Weighted Anderson clusters for a spin-½ Heisenberg strip with three sites, two triangles and one square per cell

Each cell n ∈ ℤ has spins aₙ, bₙ and cₙ of length ½ (ħ = 1), and

H = Σₙ [aₙ·cₙ + aₙ·aₙ₊₁ + aₙ·bₙ₊₁ + bₙ·aₙ₊₁ + bₙ·cₙ₊₁ + cₙ·bₙ₊₁].

Bound the ground-state energy per cell, e, by sharing each coupling among its copies in a finite cluster, equally and then optimally.

Gaps come from the printed, rounded bounds.

If the translates of K add up to H, then e is at least K's lowest level. All bounds are verified and rounded outwards. On the consecutive sites a₁, b₁, c₁, a₂, b₂, c₂ (written a₁…c₂), equal shares give

K = (1/2) (a₁·c₁ + a₂·c₂) + a₁·a₂ + a₁·b₂ + b₁·a₂ + b₁·c₂ + c₁·b₂.

The sectors of K begin at −2.3253 for total spin 0 (5 multiplets), −1.800 for 1 (9), −0.5 for 2 (5) and 1.5 for 3 (1). The lowest is a root of 4λ⁴ + 14λ³ + 7λ² − 13λ − 9. So e ≥ −2.326.

On c₁…c₃, equal shares give

K = (1/2) (a₂·c₂ + a₃·c₃ + c₁·b₂ + c₂·b₃) + a₂·a₃ + a₂·b₃ + b₂·a₃ + b₂·c₃.

The sectors of K begin at −2.045 for total spin ½ (14 multiplets), −1.886 for 3/2 (14), −0.531 for 5/2 (6) and 1.5 for 7/2 (1). So e ≥ −2.045.

The lowest multiplet has ⟨a₂·c₂⟩ = 0.19 and ⟨a₃·c₃⟩ = 0.12; ⟨c₁·b₂⟩ = −0.28 and ⟨c₂·b₃⟩ = −0.65. To first order, moving part of a positive coupling to a copy with a higher mean raises the level, though the joint optimum need not follow this for every copy. Optimizing and rounding gives

K = 0.45 a₂·c₂ + 0.55 a₃·c₃ + a₂·a₃ + a₂·b₃ + b₂·a₃ + b₂·c₃ + 0.75 c₁·b₂ + 0.25 c₂·b₃.

The sectors of K begin at −1.990 for total spin ½, −1.993 for 3/2, −0.576 for 5/2 and 1.5 for 7/2. So e ≥ −1.993. This cluster's −1.991 in the table below uses the shares before rounding.

Matrix-product states of bond dimension χ give e ≤ −1.193 (χ = 2), −1.416 (χ = 4), −1.515 (χ = 8), −1.533 (χ = 16), −1.539 (χ = 32) and −1.540 (χ = 48). For 12 of the 23 clusters tried, picked by their results, the table has the lower bound with equal shares, that level's total spin, and the bound with optimized shares. A gap is the distance to −1.540 as a fraction of |e| ≈ 1.540.

cluster | spins | states | equal shares | total spin | gap | optimized | gap | time
a₁…c₂ | 6 | 64 | −2.326 | 0 | 51% | −2.326 | 51% | 0.02 s
c₁…c₃ | 7 | 128 | −2.045 | ½ | 33% | −1.991 | 29% | 0.04 s
a₁…b₃ | 8 | 256 | −2.058 | 0 | 34% | −1.875 | 22% | 0.07 s
a₁…c₃ | 9 | 512 | −1.781 | ½ | 16% | −1.669 | 8.4% | 0.07 s
a₁…a₄ | 10 | 1024 | −1.877 | 0 | 22% | −1.663 | 8.0% | 0.3 s
b₁…b₄ | 10 | 1024 | −1.947 | 0 | 26% | −1.787 | 16% | 0.3 s
c₁…c₄ | 10 | 1024 | −1.807 | 0 | 17% | −1.667 | 8.2% | 0.3 s
a₁…b₄ | 11 | 2048 | −1.879 | ½ | 22% | −1.653 | 7.3% | 0.5 s
a₁…c₄ | 12 | 4096 | −1.754 | 0 | 14% | −1.648 | 7.0% | 1 s
a₁…a₅ | 13 | 8192 | −1.778 | ½ | 15% | −1.633 | 6.0% | 2 s
c₁…c₅ | 13 | 8192 | −1.706 | ½ | 11% | −1.633 | 6.0% | 2 s
a₁…b₅ | 14 | 16384 | −1.816 | 0 | 18% | −1.619 | 5.1% | 6 s

So −1.619 ≤ e ≤ −1.540. The lower bound comes from the row a₁…b₅, by a separate certificate that is not printed. Optimized, a₁…c₃ already beats the −1.706 of 13 spins with equal shares.

On a₁…b₅, the rounded shares below, listed from left to right, prove e ≥ −1.620. This cluster's −1.619 in the table above uses the shares before rounding. At the optimum, some state of the lowest level gives all copies of a term one mean. The means are uncertified.

term | copies' means at equal shares | new shares | common mean at the optimum | trial state
aₙ·cₙ | −0.65, 0.15, 0.12, 0.16 | 0.16, 0.33, 0.17, 0.34 | 0.160 | 0.167
aₙ·aₙ₊₁ | −0.27, −0.38, −0.38, −0.41 | 0.14, 0.33, 0.36, 0.17 | −0.406 | −0.381
aₙ·bₙ₊₁ | −0.05, −0.36, −0.37, −0.28 | 0.23, 0.51, 0.11, 0.15 | −0.269 | −0.270
bₙ·aₙ₊₁ | −0.20, −0.17, −0.28, −0.50 | 0.14, 0.37, 0.5, −0.01 | −0.254 | −0.270
bₙ·cₙ₊₁ | −0.67, −0.67, −0.40 | 0.07, 0.36, 0.57 | −0.438 | −0.394
cₙ·bₙ₊₁ | 0.02, −0.24, −0.25, −0.56 | 0.33, 0.54, 0.06, 0.07 | −0.410 | −0.394

Periodic rings have the uncertified energies per cell −1.3590 for 3 cells (above [−1.619, −1.540]), −1.6300 for 4 (below) and −1.4549 for 5 (above).

With coupling J on cₙ·bₙ₊₁, the cluster c₁…c₃ has these rounded best shares. The upper bounds use χ ≤ 16.

J | equal-share bound | shares of aₙ·cₙ | cₙ·bₙ₊₁ | e ≥ | e ≤
0.25 | −1.889 | 0.1, 0.9 | 0.2, 0.05 | −1.775 | −1.345
0.5 | −1.881 | 0.2, 0.8 | 0.38, 0.12 | −1.831 | −1.384
1.5 | −2.302 | 0.7, 0.3 | 1.1, 0.4 | −2.222 | −1.773
2 | −2.599 | 0.75, 0.25 | 1.5, 0.5 | −2.502 | −2.081